An organic radical with 12 nuclei, in a field

An electron spin 1/2 has H = 100 Sᶻ + Σ A S·I (model values, MHz) with 4 × ¹⁹F (I = 1/2, A = 40), 1 × ¹H (I = 1/2, A = 24), 1 × ²H (I = 1, A = 12), 4 × ¹H (I = 1/2, A = 1) and 2 × ¹⁹F (I = 1/2, A = −8). Bound the lowest energy E at M = Sᶻ + Σ Iᶻ = −5, 0 and 3.

Bounds are rounded outwards (lower ones down, upper ones up), and the pieces' minima and the coefficients in Hψ/ψ are rounded down. Gains and percentages come from the printed bounds.

A star of bonds has no sign problem, so by Perron–Frobenius each group's total spin K is maximal in the lowest state, K = (2, 1/2, 1, 2, 1). Give each a piece A S·K + βSᶻ − μm, with m = Sᶻ + Kᶻ. These sum to H − μM if Σβ = 100 + 4μ, and then E ≥ μM + the sum of their minima. Their lower Breit–Rabi levels are −A/4 − μm − ½√(A²(K+½)² + 2Aβm + β²), or AK/2 ± β/2 − μm in the stretched states m = ±(K+½). With μ = 0, β = (49, 33, 17, 1, 0) gives E ≥ −77.604 − 26.403 − 17.292 − 1.851 − 4.000 = −127.15 at every M.

Barta's bound is E ≥ min Hψ/ψ for any ψ > 0, with the off-diagonal elements made negative. View a group as 2K qubits with n up, and take ψ = Π zⁿ. To the diagonal energy, flip-flops add −Σ|A|z(2K − n)/2 with the electron up, and −Σ|A|n/(2z) with it down.

M = −5. The basis state Sᶻ = −1/2, Kᶻ = (0, −1/2, −1, −2, −1) gives E ≤ −(100 − 24×1/2 − 12×1 − 1×2 + 8×1)/2 = −41. With μ = −15 the minima are:
  A = 40, β = 67.1, at m = −3/2: −10 − 22.5 − ½√(100² − 8052 + 67.1²) ≥ −72.658
  A = 24, β = 2.1, at m = 0: −6 − ½√(24² + 2.1²) ≥ −18.046
  A = 12, β = 5, at m = −3/2 (stretched): 6 − 2.5 − 22.5 ≥ −19.000
  A = 1, β = −12.9, at m = −5/2 (stretched): 1 + 6.45 − 37.5 ≥ −30.050
  A = −8, β = −21.3, at m = −3/2 (stretched): −4 + 10.65 − 22.5 ≥ −15.850
So E ≥ −72.658 − 18.046 − 19.000 − 30.050 − 15.850 + 75 = −80.604. With z = (0.925, 0.405, 0.168, 0.0122, 0.0877), Hψ/ψ is at least:
  electron up, Σn = 1: −80.602 + 38.5n₁ + 16.86n₂ + 7.008n₃ + 0.506n₄ − 3.65n₅, least at (0, 0, 0, 0, 1): −84.252
  electron down, Σn = 2: −1 − 41.622n₁ − 41.63n₂ − 41.715n₃ − 41.484n₄ − 41.611n₅, least at (0, 0, 2, 0, 0): −84.43
So E ≥ −84.43 by Barta. Diagonalizing 19 states certifies [−71.127, −71.126], with ⟨Kᶻ⟩ ≈ (−0.45, −0.38, −0.95, −2.00, −0.99).

M = 0. The basis state Sᶻ = −1/2, Kᶻ = (2, 1/2, 1, −2, −1) gives E ≤ −(100 + 40×2 + 24×1/2 + 12×1 − 1×2 + 8×1)/2 = −105. With μ = −2 the minima are:
  A = 40, β = 47.2, at m = 3/2: −10 + 3 − ½√(100² + 5664 + 47.2²) ≥ −73.881
  A = 24, β = 32.2, at m = 0: −6 − ½√(24² + 32.2²) ≥ −26.081
  A = 12, β = 16.6, at m = 1/2: −3 + 1 − ½√(18² + 199.2 + 16.6²) ≥ −16.132
  A = 1, β = 0.7, at m = −5/2 (stretched): 1 − 0.35 − 5 ≥ −4.350
  A = −8, β = −4.7, at m = −1/2: 2 − 1 − ½√(12² − 37.6 + 4.7²) ≥ −4.668
So E ≥ −73.881 − 26.081 − 16.132 − 4.350 − 4.668 = −125.112. With z = (1.6, 1.6, 1.6, 1, 1), Hψ/ψ is at least:
  electron up, Σn = 6: −175.4 + 52n₁ + 31.2n₂ + 15.6n₃ + n₄, least at (0, 0, 0, 4, 2): −171.4
  electron down, Σn = 7: −1 − 32.5n₁ − 19.5n₂ − 9.75n₃ − n₄, least at (4, 1, 2, 0, 0): −170
So E ≥ −171.4 by Barta. Diagonalizing 142 states certifies [−114.1727, −114.1726], with ⟨Kᶻ⟩ ≈ (1.95, 0.50, 1.00, −2.00, −0.99).

M = 3. The basis state Sᶻ = −1/2, Kᶻ = (2, 1/2, 1, 1, −1) gives E ≤ −(100 + 40×2 + 24×1/2 + 12×1 + 1×1 + 8×1)/2 = −106.5. With μ = −0.3 the minima are:
  A = 40, β = 47.9, at m = 3/2: −10 + 0.45 − ½√(100² + 5748 + 47.9²) ≥ −76.712
  A = 24, β = 32.4, at m = 0: −6 − ½√(24² + 32.4²) ≥ −26.161
  A = 12, β = 16.9, at m = 1/2: −3 + 0.15 − ½√(18² + 202.8 + 16.9²) ≥ −17.102
  A = 1, β = 2.5, at m = 1/2: −0.25 + 0.15 − ½√(2.5² + 2.5 + 2.5²) ≥ −2.037
  A = −8, β = −0.9, at m = −1/2: 2 − 0.15 − ½√(12² − 7.2 + 0.9²) ≥ −4.016
So E ≥ −76.712 − 26.161 − 17.102 − 2.037 − 4.016 − 0.9 = −126.928. With z = (2.1, 4.2, 9.3, 120, 1), Hψ/ψ is at least:
  electron up, Σn = 9: −577 + 62n₁ + 62.4n₂ + 61.8n₃ + 60.5n₄, least at (1, 0, 2, 4, 2): −149.4
  electron down, Σn = 10: −1 − 29.524n₁ − 14.858n₂ − 6.646n₃ − 0.505n₄, least at (4, 1, 2, 3, 0): −148.761
So E ≥ −149.4 by Barta. Diagonalizing 73 states certifies [−115.5478, −115.5477], with ⟨Kᶻ⟩ ≈ (1.96, 0.50, 1.00, 1.00, −0.99).

Each bound's distance from the upper end of E's enclosure, relative to that end's gain below the basis state. The last two bounds optimize a log ψ that is quadratic in the n's:
M | gain | pieces | Barta | quadratic, lower | quadratic, upper
−5 | 30.126 | 31% | 44% | −71.127 (<0.01%) | −71.126 (<0.01%)
0 | 9.1726 | 119% | 624% | −114.35 (1.9%) | −114.1724 (<0.01%)
3 | 9.0477 | 126% | 374% | −115.80 (2.8%) | −115.5474 (<0.01%)